6 to 12 fermions held together by anharmonic springs in one dimension

N identical fermions move in the one-dimensional continuum at zero total momentum, with H = Σpᵢ²/2m + Σv(rᵢⱼ) over all pairs and v(r) = r² + r⁴. Units are ħ = m = 1. They have two spin states. Bound the bottom E of the spectrum when these hold 3 + 3, 4 + 3, 5 + 5 or 6 + 6 particles.

Bounds are rounded outwards (lower ones down, upper ones up), with each boson energy in the summary rounded up. Gaps come from the printed numbers.

Pairs. At zero total momentum H is the sum over pairs of ap² + v with a = 2/N (Hall–Post), so an even pair is above that operator's lowest even level, and an odd pair above its lowest odd one. Even pairs outnumber odd ones by at most Σ(column − row) over the Young diagram whose columns are the spin populations.
Stars. H is also half the sum, over each choice of a central particle, of the others moving independently around it in ap² + v with a = 1/(N − 1) (Lévy-Leblond). They must fill its levels by Pauli's rule. Let Fₙ be the sum of the lowest n, and F′ₙ the same for particles that must vanish at the centre, which see each odd level twice. A spin state with n particles then contributes [(N − n)Fₙ + nF′ₙ₋₁]/2.
Upper bounds come from determinants of oscillator orbitals, the lowest being exp(−r²/2s). With Q quanta, their internal kinetic energy is (Q + (1/2)(N − 1))/2s, and their potential energy is a sum of Talmi integrals Iₖ, the means of v in the densities r²ᵏ exp(−r²/2s). As v is convex in r², any tangent α + λr² lies below it, and that solvable problem bounds E from the same side (envelope theory).

N = 3 + 3. At a = 1/3 the even and odd levels are at least 0.732 and 2.401. The diagram gives −3, so at least 9 of the 15 pairs are odd, and E ≥ 6 × 0.732 + 9 × 2.401 ≥ 26.00. At a = 1/5 the lowest states are at or above 0.546, 1.777, 3.233 and 4.848, so E ≥ 3 F₃ + 3 F′₂ = 3 × 5.556 + 3 × 3.554 ≥ 27.33. The determinant has Q = 6 and ⟨H⟩ = 4.25/s + (321/64)I₀ + (129/16)I₁ − (81/32)I₂ + (45/16)I₃ + (105/64)I₄. At s = 0.157, I₀, I₁, … ≈ 0.23095, 0.84073, 1.6477, 2.6519, 3.8533, so ⟨H⟩ ≈ 27.07 + 17.55 and E ≤ 44.62. The tangent at r = 0.805 has α ≈ −0.4199 and λ ≈ 2.296, so E ≥ 15α + 8.5√(12λ) ≥ 38.31.

N = 4 + 3. At a = 2/7 the even and odd levels are at least 0.670 and 2.191. The diagram gives −6, so on average at least 13.5 of the 21 pairs are odd, and E ≥ 7.5 × 0.670 + 13.5 × 2.191 ≥ 34.60. At a = 1/6 the lowest states are at or above 0.493, 1.597, 2.898, 4.339 and 5.893, so E ≥ 1.5 F₄ + 2 F′₃ + 2 F₃ + 1.5 F′₂ = 1.5 × 9.327 + 2 × 7.533 + 2 × 4.988 + 1.5 × 3.194 ≥ 43.82. The determinant has Q = 9 and ⟨H⟩ = 6/s + (777/128)I₀ + (1685/128)I₁ − (747/64)I₂ + (1245/64)I₃ − (1715/128)I₄ + (945/128)I₅. At s = 0.142, I₀, I₁, … ≈ 0.202492, 0.728460, 1.41574, 2.26433, 3.27424, 4.44545, so ⟨H⟩ ≈ 42.254 + 27.293 and E ≤ 69.55. The tangent at r = 0.831 has α ≈ −0.476874 and λ ≈ 2.38112, so E ≥ 21α + 12√(14λ) ≥ 59.27.

N = 5 + 5. At a = 1/5 the even and odd levels are at least 0.546 and 1.777. The diagram gives −15, so at least 30 of the 45 pairs are odd, and E ≥ 15 × 0.546 + 30 × 1.777 ≥ 61.50. At a = 1/9 the lowest states are at or above 0.392, 1.263, 2.277, 3.395, 4.599 and 5.875, so E ≥ 5 F₅ + 5 F′₄ = 5 × 11.926 + 5 × 9.316 ≥ 106.21. The determinant has Q = 20 and ⟨H⟩ = 12.25/s + ⟨V⟩. At s = 0.114, ⟨H⟩ ≈ 107.46 + 67.89 and E ≤ 175.35. The tangent at r = 0.876 has α ≈ −0.5889 and λ ≈ 2.535, so E ≥ 45α + 24.5√(20λ) ≥ 147.94.

N = 6 + 6. At a = 1/6 the even and odd levels are at least 0.493 and 1.597. The diagram gives −24, so at least 45 of the 66 pairs are odd, and E ≥ 21 × 0.493 + 45 × 1.597 ≥ 82.2. At a = 1/11 the lowest states are at or above 0.351, 1.126, 2.023, 3.010, 4.071, 5.195 and 6.376, so E ≥ 6 F₆ + 6 F′₅ = 6 × 15.776 + 6 × 13.467 ≥ 175.4. The determinant has Q = 30 and ⟨H⟩ = 17.75/s + ⟨V⟩. At s = 0.101, ⟨H⟩ ≈ 175.74 + 108.39 and E ≤ 284.2. The tangent at r = 0.903 has α ≈ −0.6649 and λ ≈ 2.631, so E ≥ 66α + 35.5√(24λ) ≥ 238.2.

Summary. The first bound puts every pair in the even level. The gap is between the best lower bound and the upper one, relative to the trial state's kinetic energy.
N | no Pauli rule | parity | stars | envelope | upper bound | gap
3 + 3 | 10.98 | 26.00 | 27.33 | 38.31 | 44.62 | 23% (envelope)
4 + 3 | 14.07 | 34.60 | 43.82 | 59.27 | 69.55 | 24% (envelope)
5 + 5 | 24.57 | 61.50 | 106.21 | 147.94 | 175.35 | 26% (envelope)
6 + 6 | 32.5 | 82.2 | 175.4 | 238.2 | 284.2 | 26% (envelope)
Subtracting the energy of a Gaussian state of as many bosons proves that antisymmetry costs at least 38.31 − 11.05 = 27.26 for N = 6, 59.27 − 14.15 = 45.12 for N = 7, 147.94 − 24.72 = 123.22 for N = 10 and 238.2 − 32.7 = 205.5 for N = 12.